Closed-form bounds for a C₂₃H₁₇ radical with four hexagons in the Hubbard model

The molecule is C₂₃H₁₇, with the SMILES C=Cc1ccc([CH]c2cccc3c2ccc2ccccc23)cc1. Its 23 carbons, numbered in that order, have one π orbital each, and the 26 bonds are 1–2–…–21, 22–23, 3–23, 6–22, 8–13, 12–21 and 16–21. The Hamiltonian is H = −t Σ hᵢⱼ + U Σ nᵢ↑nᵢ↓, where hᵢⱼ = Σσ (c†ᵢσ cⱼσ + h.c.) hops along a bond. Here t = 1 and U = 8, so energies are in units of t.

We bracket E₀, the lowest energy of this finite lattice model with 23 π electrons, from the bond graph and its spectrum. Working figures are rounded, while bounds come from interval arithmetic.

Bounds are rounded outwards (lower ones down, upper ones up), and working figures to the nearest. Gaps and percentages come from the printed bounds.

The graph is bipartite, with the 12 atoms 1, 3, 5, 7, 9, 11, 13, 15, 17, 19, 21 and 22 on one sublattice and 11 on the other, so by Lieb's theorem the ground state has spin 1/2. Its adjacency matrix A has one zero eigenvalue, and the others are ±x, where y = x² solves y¹¹ − 26y¹⁰ + 289y⁹ − … − 316 = 0. So x = 2.47200, 2.22538, 2.01345, 1.64251, 1.51608, 1.33591, 1.16567, 1, 0.90256, 0.73267 and 0.62587. Dropping the repulsion gives E₀ ≥ −2Σx ≥ −31.265.

Langer and Mattis's bound splits H − 46 by spin, into two copies of Tσ + 2Σsᵢ(nᵢσ − ½), where Tσ is one spin's hopping and sᵢ = 2nᵢ,−σ − 1 = ±1 is conserved. With s the diagonal matrix of those signs, each is at least −½tr√(A² + 4 − 2(As + sA)). Changing sign on one sublattice reverses only the last term, so by concavity it can be dropped:
E₀ ≥ 46 − tr√(A² + 4) ≈ 46 − 2(3.1797 + 2.9920 + 2.8380 + 2.5880 + 2.5097 + 2.4051 + 2.3149 + 2.2361 + 2.1942 + 2.1300 + 2.0956) − 2 = −10.9666, and the certified bound is E₀ ≥ −10.967.

Counting closed walks avoids the eigenvalues. From tr A² = 52, Jensen's inequality gives E₀ ≥ 46 − 23√(52/23 + 4) ≥ −11.550. The graph has 26 bonds, 36 two-bond paths, 50 three-bond paths, seven three-armed stars and four 6-cycles, so tr A⁴ = 2×26 + 4×36 = 196 and tr A⁶ = 2×26 + 12×36 + 6×50 + 12×7 + 12×4 = 916. The Gauss rule with these moments of y = x² has nodes at the roots of 451y² − 2719y + 2304, 1.0199 and 5.0089, with weights 15.8448 and 7.1552. It can only overestimate √(y + 4), whose fourth derivative is negative, so E₀ ≥ −10.977, which recovers 98% of the 0.583 that Jensen lost.

For upper bounds, let the two spins fill the negative levels of −A with opposite staggered potentials ±Δ. At Δ = 3.7, with ω = √(x² + Δ²), each eigenvalue ±x contributes −x²/ω to the hopping energy and Δ/ω to the total staggered moment.

x | eigenvalues | ω | x²/ω | Δ/ω
2.47200 | 2 | 4.44981 | 1.37327 | 0.83150
2.22538 | 2 | 4.31767 | 1.14699 | 0.85694
2.01345 | 2 | 4.21236 | 0.96240 | 0.87837
1.64251 | 2 | 4.04819 | 0.66643 | 0.91399
1.51608 | 2 | 3.99856 | 0.57483 | 0.92533
1.33591 | 2 | 3.93378 | 0.45367 | 0.94057
1.16567 | 2 | 3.87928 | 0.35027 | 0.95379
1.00000 | 2 | 3.83275 | 0.26091 | 0.96536
0.90256 | 2 | 3.80849 | 0.21389 | 0.97151
0.73267 | 2 | 3.77184 | 0.14232 | 0.98095
0.62587 | 2 | 3.75256 | 0.10439 | 0.98599
0.00000 | 1 | 3.70000 | 0.00000 | 1.00000

The hopping energy is −12.49874, and the moment per atom is m = 0.930809. Each atom's double occupancy is (1 − mᵢ²)/4, and uneven moments only lower the total, so this spin-density wave's repulsion is at most 46(1 − m²) ≈ 6.14535, and E₀ ≤ −6.353. A self-consistent unrestricted determinant reaches −6.363, with |n↑ − n↓| = 0.97 (1), 0.94 (2, 4, 5, 7, 9, 10, 11, 14, 15, 17, 18, 19, 20, 22, 23) and 0.91 (3, 6, 8, 12, 13, 16, 21) on the atoms in brackets.

A product of singlets puts the six-electron ground state on the hexagons {3, 4, 5, 6, 22, 23}, {8, 9, 10, 11, 12, 13} and {16, 17, 18, 19, 20, 21} (at most −2.0481 each) and the two-electron one on 1–2 and 14–15 (4 − √20 = −0.4721 each), and leaves one electron on atom 7. The other six bonds average to zero, so E₀ ≤ −7.088.

With the product of singlets, −10.967 ≤ E₀ ≤ −7.088, a gap of 55% of that state's binding energy from separate atoms. The ground state is also a trial state at any other U′, with energy E₀ + (U′ − 8)D, where D = Σ⟨nᵢ↑nᵢ↓⟩. Langer and Mattis's bound is −18.106 at U′ = 3.5 and −4.402 at U′ = 23, so (−4.402 + 7.088)/15 ≤ D ≤ (−7.088 + 18.106)/4.5. The mean double occupancy D/23 therefore lies between 0.007 and 0.107.